Weighted clusters for the SU(3) Heisenberg model on the dice lattice with the diagonals of its squares, J = (1, 1, 1)

SU(3) spins, each with three colours, sit on the infinite dice lattice with the diagonals of its squares. Its 2D cell has three sites (A, B1, B2), and B1(1,0) is B1 shifted by (1,0) cells. Each cell's twelve bonds form three symmetry classes:
class 1, J₁ = 1: A–B1, A–B1(1,0), A–B1(0,1), A–B2, A–B2(0,1), A–B2(−1,1) (making a connected net)
class 2, J₂ = 1: B1–B2, B1–B2(−1,0), B1–B2(−1,1) (diagonals, making a connected net)
class 3, J₃ = 1: A–A(1,0), A–A(0,1), A–A(1,−1) (diagonals, making a connected net)
H = Σ J Pᵢⱼ counts each bond once. Pᵢⱼ swaps two sites' colours. Bound the ground-state energy per site, e.

Bounds are rounded outwards (lower ones down, upper ones up). Unless stated otherwise, gaps and percentages come from the printed numbers.

Let p₁, p₂, p₃ be the means of ⟨P⟩ over each class. Then e = 2p₁ + p₂ + p₃. The contents of Young diagrams with at most three rows show 3p₁ + 3p₂ ≥ −2 on a six-arm star (B1, A, B2, A(−1,0), A(0,−1), B2(−1,0), B2(−1,1)) and 6p₁ + 6p₃ ≥ −2 on a twelve-arm star. Multiplying by 1/3 and 1/6 and summing gives e ≥ −1.0000.

Any state bounds e from above. These repeat a unit along the given cell vectors, perhaps with commuting or disjoint gates on top, so that interval arithmetic can evaluate them on the infinite lattice.
optimized unit | repeated by | e ≤
twelve unentangled spins | (2,0) (0,2) | 0.4445
one 10-site and one 8-site cluster | (2,−2) (1,2) | −0.0508
one 10-site and one 8-site cluster joined by five 3-site gates | (2,−2) (1,2) | −0.0810

For Anderson's cluster bound, spread one cell's total couplings, 6 for p₁, 3 for p₂ and 3 for p₃, over the matching terms in a cluster, to make an operator W. Averaged over its symmetry copies, ⟨W⟩ = 3e in the ground state, so e ≥ λ/3 for its lowest eigenvalue λ. The weights can be tuned, and other terms added with weights that cancel over equivalent places, since neither changes that average. These are five of 38 clusters tried with tuned weights, each the best trade-off of bound and simplicity in its size range, except IV, picked as a weaker contrast:
I, A with five of its twelve neighbours: A, B1, A(−1,0), A(0,−1), B2, B2(−1,1)
II, B1 with its six neighbours and one further site: B1, A, A(−1,0), A(0,−1), B2(−1,0), B2, B2(−1,1), A(−1,−1)
III, B1 with its six neighbours and two further sites: B1, A, A(−1,0), A(0,−1), B2(−1,0), B2, B2(−1,1), A(1,−1), A(−1,1)
IV, a class-3 triangle with three of its 22 neighbours and three further sites: A, A(1,0), A(0,1), B1, B1(2,0), B1(0,2), B2(−1,0), B2(2,0), B2(−1,3)
V, A with ten of its twelve neighbours: A, B1, A(−1,0), A(0,−1), B2(0,1), B2, B2(−1,1), B1(1,0), B1(0,1), A(1,−1), A(−1,1)

The table has certified lower bounds on e, with the number of free weights in brackets. The gap is from a row's best bound to the best trial state's energy, relative to 1.4143, that state's depth below the infinite-temperature energy 4/3.
cluster | sites | bonds by class | equal weights | tuned weights | added pair terms | added three-site terms | gap | seconds
I | 6 | 7+2+3 | −1.6904 | −1.3334 (4) | none free | −1.3334 (8) | 89% | 0.2
II | 8 | 10+3+5 | −1.1352 | −0.8856 (8) | −0.8793 (11) | −0.8617 (28) | 55% | 1
III | 9 | 11+3+7 | −1.1733 | −0.8440 (9) | −0.8277 (13) | −0.8049 (38) | 51% | 2
IV | 9 | 3+3+3 | −2.8563 | none free | none free | none free | 196% | 0.1
V | 11 | 14+6+7 | −1.0179 | −0.6945 (12) | −0.6903 (22) | not run | 43% | 13
On V, tuned weights close 35% of the gap from −1.0179 and added pair terms 0.45%. The 8 sites of II beat the 9 of IV by 1.9946.

Number the sites of V from 1 to 11. Each row's terms share its weight evenly.
for | terms | equal weight | mean in a ground state of that W | tuned weight
p₁ | 1–2 | 3/7 | −0.140 | 0.763
p₁ | 1–5 | 3/7 | −0.438 | 0.516
p₁ | 1–6, 1–7 | 6/7 | 0.502 | 1.634
p₁ | 1–8, 1–9 | 6/7 | −0.191 | 1.273
p₁ | 2–3, 2–4 | 6/7 | −0.381 | 0.518
p₁ | 3–7, 4–6 | 6/7 | −0.549 | 0.455
p₁ | 6–10, 7–11 | 6/7 | −0.670 | 0.596
p₁ | 8–10, 9–11 | 6/7 | −0.342 | 0.245
p₂ | 2–6, 2–7 | 1 | −0.282 | 1.217
p₂ | 5–8, 5–9 | 1 | −0.493 | 0.709
p₂ | 6–8, 7–9 | 1 | −0.295 | 1.074
p₃ | 1–3, 1–4 | 6/7 | 0.066 | 1.31
p₃ | 1–10, 1–11 | 6/7 | −0.088 | 1.255
p₃ | 3–4 | 3/7 | 0.107 | 0.166
p₃ | 3–11, 4–10 | 6/7 | −0.427 | 0.269
Equal weights let p₁ be −0.670 on 6–10 but 0.502 on the equivalent 1–6. Tuning gives these two terms the weights 0.30 and 0.82, and both means become −0.014 in a mixture of the tuned W's lowest states. For the Young diagrams [5,4,2], [4,4,3], [5,5,1], [5,3,3], [6,4,1], W's lowest levels are −2.0838, −2.0836, −2.0833, −2.0267, −1.9706, and no other sector goes below the least of them. With these rounded weights, interval Cholesky factorization proves W ≥ −2.0838, so e ≥ −0.6946. The table's −0.6945 comes from a separate certificate, with the weights tuned to seven decimals.

That optimum still tells apart operators that the lattice makes equivalent. Added terms equalize the sets (a) and (b) in turn, each the best of up to four tried, using six of the ten further free weights.
set | added terms | mean just before its turn | weight
(a) | P on 2–8, 2–9 | 0.377 | −0.063
(a) | P on 5–6, 5–7 | 0.459 | 0.143
(a) | P on 6–7 | 0.337 | −0.083
(a) | P on 8–9 | 0.322 | 0.003
(b) | P on 3–5, 4–5 | 0.330 | 0.005
(b) | P on 3–8, 4–9 | 0.277 | −0.045
(b) | P on 6–11, 7–10 | 0.284 | −0.035
(b) | P on 8–11, 9–10 | 0.386 | 0.075
The 15 earlier weights are now 0.746, 0.542, 1.658, 1.243, 0.522, 0.448, 0.611, 0.23, 1.295, 0.639, 1.066, 1.284, 1.239, 0.202, 0.275. With this rounding, W ≥ −2.0717, so e ≥ −0.6906, a gain of 0.004. With unrounded weights, the two steps bring 64% and 36% of the gain. The table's −0.6903 comes from a separate certificate, with all 22 free weights tuned to seven decimals.

The best lower bound is the table's entry for V with added pair terms, whose certificate isn't printed. So −0.6903 ≤ e ≤ −0.0810, which is 0.5255 to 1.1348 below the unentangled state's 0.4445.
uncertified mean | optimum of cluster V | best trial state | difference × coefficient in e
p₁ | −0.0120 | −0.0408 | −0.0576
p₂ | −0.5003 | −0.1827 | 0.3176
p₃ | −0.1658 | 0.1832 | 0.3490
The last column adds up to 0.6090, which differs from cluster V's gap of 0.6093 owing to rounding.

Retuning cluster III, without added terms, at other values of J₃ gives these bounds, beside its uncertified means:
J₃ | e ≥ | p₁ | p₂ | p₃
0.25 | −0.7953 | −0.32 | −0.25 | 0.40
0.5 | −0.7695 | −0.24 | −0.25 | −0.06
0.75 | −0.7952 | −0.17 | −0.35 | −0.15
1.25 | −0.9093 | −0.04 | −0.47 | −0.28
1.5 | −0.9844 | −0.01 | −0.50 | −0.31
2 | −1.1561 | 0.07 | −0.55 | −0.37
Used as a trial state at another J₃, the original ground state has energy e + (p₃)(J₃ − 1), which can't be below that row's bound. Since e ≤ −0.0810, J₃ = 0.25 gives p₃ ≤ (−0.7953 + 0.0810)/(−0.75) ≤ 0.953.